A dilute three-dimensional Bose gas with two repulsive steps

Spinless bosons fill space, with ħ = mass = 1 and a pair potential v(r) that is 36 up to r = 0.4, 25 up to r = 1 and 0 beyond. We bound the ground-state energy per particle, e, in the thermodynamic limit, at the densities n = 0.0002, n = 10⁻⁸, n = 2×10⁻¹⁰ and n = 5×10⁻¹³.

Bounds on e are rounded outwards (lower ones down, upper ones up), and the gaps between them come from the printed numbers. Each k² is rounded down.

Solve ∇²f = vf outwards, with sinh(κr)/r and cosh(κr)/r, κ = √v: κ = 6 gives f′/f = 3.600 at r = 0.4 and κ = 5 gives f′/f = 4.002 at r = 1. Matching 1 − a/r gives the scattering length a = 4.002/5.002 = 0.8001. Energies marked * are in units of the dilute limit, 2πna. The mean field would give e* ≤ 10.709.

Dyson's lemma. If −∇²f + vf = k²f has f > 0 and f′ ≥ 0 up to R, then integrating along rays in the other particles' Voronoi cells gives H ≥ k²X/2, where X counts the particles with a neighbour within R. The others form a packing, so their share is at most √2/(nR³) (Hales), and e ≥ k²(1 − share)/2.

From above, take such an f with f′(b) just above 0, scaled to 1 from b on. Its product over pairs has e = (n/2)∫g(v − ½∇²ln f) (Jackson–Feenberg). The bracket is nonnegative, and as f ≤ 1 the pair distribution obeys g ≤ f²/(1 − h)², with h = n∫(1 − f²). So e ≤ e₂/(1 − h)², where e₂ = (n/2)∫(f′² + vf²).

Quantity | n = 0.0002 | n = 10⁻⁸ | n = 2×10⁻¹⁰ | n = 5×10⁻¹³
na³ | 0.000102 | 5.12×10⁻⁹ | 1.02×10⁻¹⁰ | 2.56×10⁻¹³
R | 24 | 640 | 2600 | 19000
k² | 0.000184 | 9.17×10⁻⁹ | 1.36×10⁻¹⁰ | 3.49×10⁻¹³
packed share | 0.512 | 0.539 | 0.402 | 0.4124
e* ≥ | 0.0446 | 0.0420 | 0.0404 | 0.0407
b | 8 | 200 | 800 | 6000
h | 0.0271 | 0.000806 | 0.000258 | 0.0000362
e₂* | 1.1337 | 1.0048 | 1.0012 | 1.0002
e* ≤ | 1.1978 | 1.0065 | 1.0018 | 1.0003

Cells (Lieb–Yngvason). In Neumann cells of side ℓ, keep a share η of the kinetic energy, with gap Δ = ηπ²/(2ℓ²), and turn the rest into UX, with U = (1 − η)k²/2. In the constant state |0⟩ of p particles, let q be the chance that a pair is within R, and q₀ ≤ 1 its value without walls. Then ⟨X⟩ ≥ x = p(q/q₀)(1 − (1 − q₀)^(p−1)), and counting pairs gives ⟨X²⟩/⟨X⟩ ≤ w = min(p, p(p − 1)q[2 + (p − 2)(4q₀ + (p − 3)q)]/x). Since X ≥ X|0⟩⟨0|X/⟨X⟩, the cell's energy Eₚ is at least the smaller root of E² − (Δ + Uw)E + ΔUx, and E₁ = 0. If Eₚ ≥ μp − c up to a p at which Eₚ ≥ μp, superadditivity extends that to all p, and e ≥ μ − c/(nℓ³). The tables show a few p, and their x, w and Eₚ* use unrounded inputs.

n = 0.0002: ℓ = 22, R = 9, k² = 0.00389 and η = 0.47 give Δ* = 4.77, U* = 1.03 and q = 0.1723. Take μ* = 0.2546.
p | 2 | 4 | 6
x | 0.3447 | 1.532 | 2.940
w | 2.000 | 4.000 | 6.000
Eₚ* | 0.2568 | 0.9448 | 1.531
Eₚ* − μ*p | −0.2524 | −0.0736 | 0.0034
The worst of all p ≤ 6 is p = 1, so e* ≥ 0.2546 − 0.2546/2.1296, which certifies 0.135.

n = 10⁻⁸: ℓ = 840, R = 160, k² = 5.91×10⁻⁷ and η = 0.28 give Δ* = 39.0, U* = 4.23 and q = 0.02314. Take μ* = 0.6863.
p | 2 | 5 | 11 | 16
x | 0.04628 | 0.4430 | 2.238 | 4.557
w | 2.000 | 2.597 | 5.354 | 9.543
Eₚ* | 0.1614 | 1.508 | 6.721 | 10.99
Eₚ* − μ*p | −1.2112 | −1.9235 | −0.8283 | 0.0092
The worst of all p ≤ 16 is p = 5, so e* ≥ 0.6863 − 1.9235/5.92704, which certifies 0.361.

n = 2×10⁻¹⁰: ℓ = 3500, R = 560, k² = 1.37×10⁻⁸ and η = 0.18 give Δ* = 72.1, U* = 5.59 and q = 0.01423. Take μ* = 0.93393.
p | 2 | 4 | 8 | 16 | 24
x | 0.02847 | 0.1679 | 0.7572 | 3.035 | 6.538
w | 2.000 | 2.203 | 2.988 | 6.249 | 12.12
Eₚ* | 0.13793 | 0.80896 | 3.5794 | 13.005 | 22.439
Eₚ* − μ*p | −1.72993 | −2.92676 | −3.89204 | −1.93788 | 0.02468
The worst of all p ≤ 24 is p = 8, so e* ≥ 0.93393 − 3.89204/8.575, which certifies 0.480.

n = 5×10⁻¹³: ℓ = 34000, R = 3600, k² = 5.14×10⁻¹¹ and η = 0.11 give Δ* = 187, U* = 9.10 and q = 0.004401. Take μ* = 1.257.
p | 2 | 10 | 20 | 39 | 57
x | 0.008802 | 0.3883 | 1.600 | 5.957 | 12.29
w | 2.000 | 2.454 | 3.873 | 9.415 | 18.48
Eₚ* | 0.07301 | 3.205 | 13.01 | 44.40 | 74.47
Eₚ* − μ*p | −2.44099 | −9.365 | −12.13 | −4.623 | 2.821
The worst of all p ≤ 57 is p = 20, so e* ≥ 1.257 − 12.13/19.652, which certifies 0.639.

Result | n = 0.0002 | n = 10⁻⁸ | n = 2×10⁻¹⁰ | n = 5×10⁻¹³
e* ≥, cells reoptimized for Temple's Ux(Δ − Uw)/(Δ − Ux) | 0.0728 | 0.319 | 0.459 | 0.630
best gap/upper bound | 89% | 64% | 52% | 36%